Three strictly correlated electrons in a dot of 11 squares

In the continuous plane, the density ρ is constant on unit squares, listed with their lowest corners: A (0,0) 0.4, B (1,0) 0.4, C (2,0) 0.4, D (1,1) 0.3, E (2,1) 0.3, F (3,1) 0.3, G (0,2) 0.1, H (1,2) 0.1, J (2,2) 0.1, K (3,2) 0.2, L (2,3) 0.4. Pairs at distance d repel with w = 1/d. V is the least mean repulsion of any plan, a joint distribution of the 3 positions with density ρ.

Bounds on V are rounded outwards (lower ones down, upper ones up). Gaps come from the printed numbers.

With ∫rρ = (6.2, 4.6) and ∫r²ρ = 26.40, the mean d² of a pair is at most (26.40 − 59.6/3) ≈ 6.53, which would need a fixed centre of mass. As w is falling and convex in d², V ≥ 1.173.

A plan on cell centres becomes a continuous one, with the same distances, when all particles slide together across their cells. This one gives V ≤ 1.407:
probability | cells | d² | repulsion, rounded
0.1 | ACJ | 4, 8, 4 | 0.500 + 0.354 + 0.500 = 1.354
0.1 | ACK | 4, 13, 5 | 0.500 + 0.277 + 0.447 = 1.224
0.1 | ADF | 2, 10, 4 | 0.707 + 0.316 + 0.500 = 1.523
0.1 | AEL | 5, 13, 4 | 0.447 + 0.277 + 0.500 = 1.224
0.2 | BEL | 2, 10, 4 | 0.707 + 0.316 + 0.500 = 1.523
0.1 | BFG | 5, 5, 10 | 0.447 + 0.447 + 0.316 = 1.210
0.1 | BFH | 5, 4, 5 | 0.447 + 0.500 + 0.447 = 1.394
0.1 | CDK | 2, 5, 5 | 0.707 + 0.447 + 0.447 = 1.601
0.1 | CDL | 2, 9, 5 | 0.707 + 0.333 + 0.447 = 1.487

For a lower bound, take any plan and round each coordinate up or down at random, independently and without bias, to a mesh of spacing h. That adds a variance of h²/6 on average, so if w″ ≤ κ the repulsion rises by at most κh²/6 for each pair and axis, or κh² in all. Lowering 1/d to (3c² − d²)/(2c³) for d < c makes κ = 2/c³. Whatever the plan, each cell's weight goes equally to its corners, giving node occupations m. So for any potential u on the nodes, the rounded plan costs at least the mesh bound, Σmu + min(repulsion − Σu), minimized over all their configurations. For h = 1 and c = 2.4, with an optimal u rounded:
y = 0, x = 0, 1, 2, 3: m = 0.1, 0.2, 0.2, 0.1; u = 0.042, 0.209, 0.285, 0.2
y = 1, x = 0, 1, 2, 3, 4: m = 0.1, 0.275, 0.35, 0.25, 0.075; u = 0.135, 0.354, 0.456, 0.379, 0.16
y = 2, x = 0, 1, 2, 3, 4: m = 0.025, 0.125, 0.2, 0.225, 0.125; u = 0.124, 0.343, 0.456, 0.376, 0.157
y = 3, x = 0, 1, 2, 3, 4: m = 0.025, 0.05, 0.15, 0.175, 0.05; u = 0.031, 0.198, 0.271, 0.231, 0.064
y = 4, x = 2, 3: m = 0.1, 0.1; u = 0.034, 0
Rounded down, Σmu is 0.8399 and the minimum is 0.3450, with particles at (1, 0), (3, 1) and (1, 3).

Finer meshes, with upper bounds from sliding plans across cells of side h (the best of which stands for V in gap/V), give
h | nodes | c | mesh bound | κh², rounded up | V ≥ | V ≤ | gap/V | time
1 | 21 | 2.4 | 1.184 | 0.145 | 1.039 | 1.407 | 28% | 0.02 s
1/2 | 63 | 2.1 | 1.258 | 0.054 | 1.204 | 1.335 | 10% | 0.05 s
1/3 | 127 | 2 | 1.276 | 0.028 | 1.248 | 1.320 | 5.5% | 0.2 s
1/4 | 213 | 1.9 | 1.289 | 0.019 | 1.270 | 1.316 | 3.5% | 1 s
1/6 | 451 | 1.9 | 1.2910 | 0.0081 | 1.2829 | 1.3126 | 2.3% | 9 s

Averages over the finest plan (uncertified):
one electron in | the others' centre | nearest neighbour
A, around (0.5, 0.5) | (2.6, 1.8) | 2.0
B, around (1.5, 0.5) | (2.4, 2.2) | 1.9
C, around (2.5, 0.5) | (1.8, 1.9) | 1.9
D, around (1.5, 1.5) | (2.7, 1.4) | 1.8
E, around (2.5, 1.5) | (1.7, 1.7) | 1.9
F, around (3.5, 1.5) | (1.5, 1.5) | 2.0
G, around (0.5, 2.5) | (2.4, 1.2) | 2.4
H, around (1.5, 2.5) | (2.5, 1.0) | 2.1
J, around (2.5, 2.5) | (1.4, 0.7) | 2.0
K, around (3.5, 2.5) | (1.5, 0.9) | 2.2
L, around (2.5, 3.5) | (1.9, 0.9) | 2.4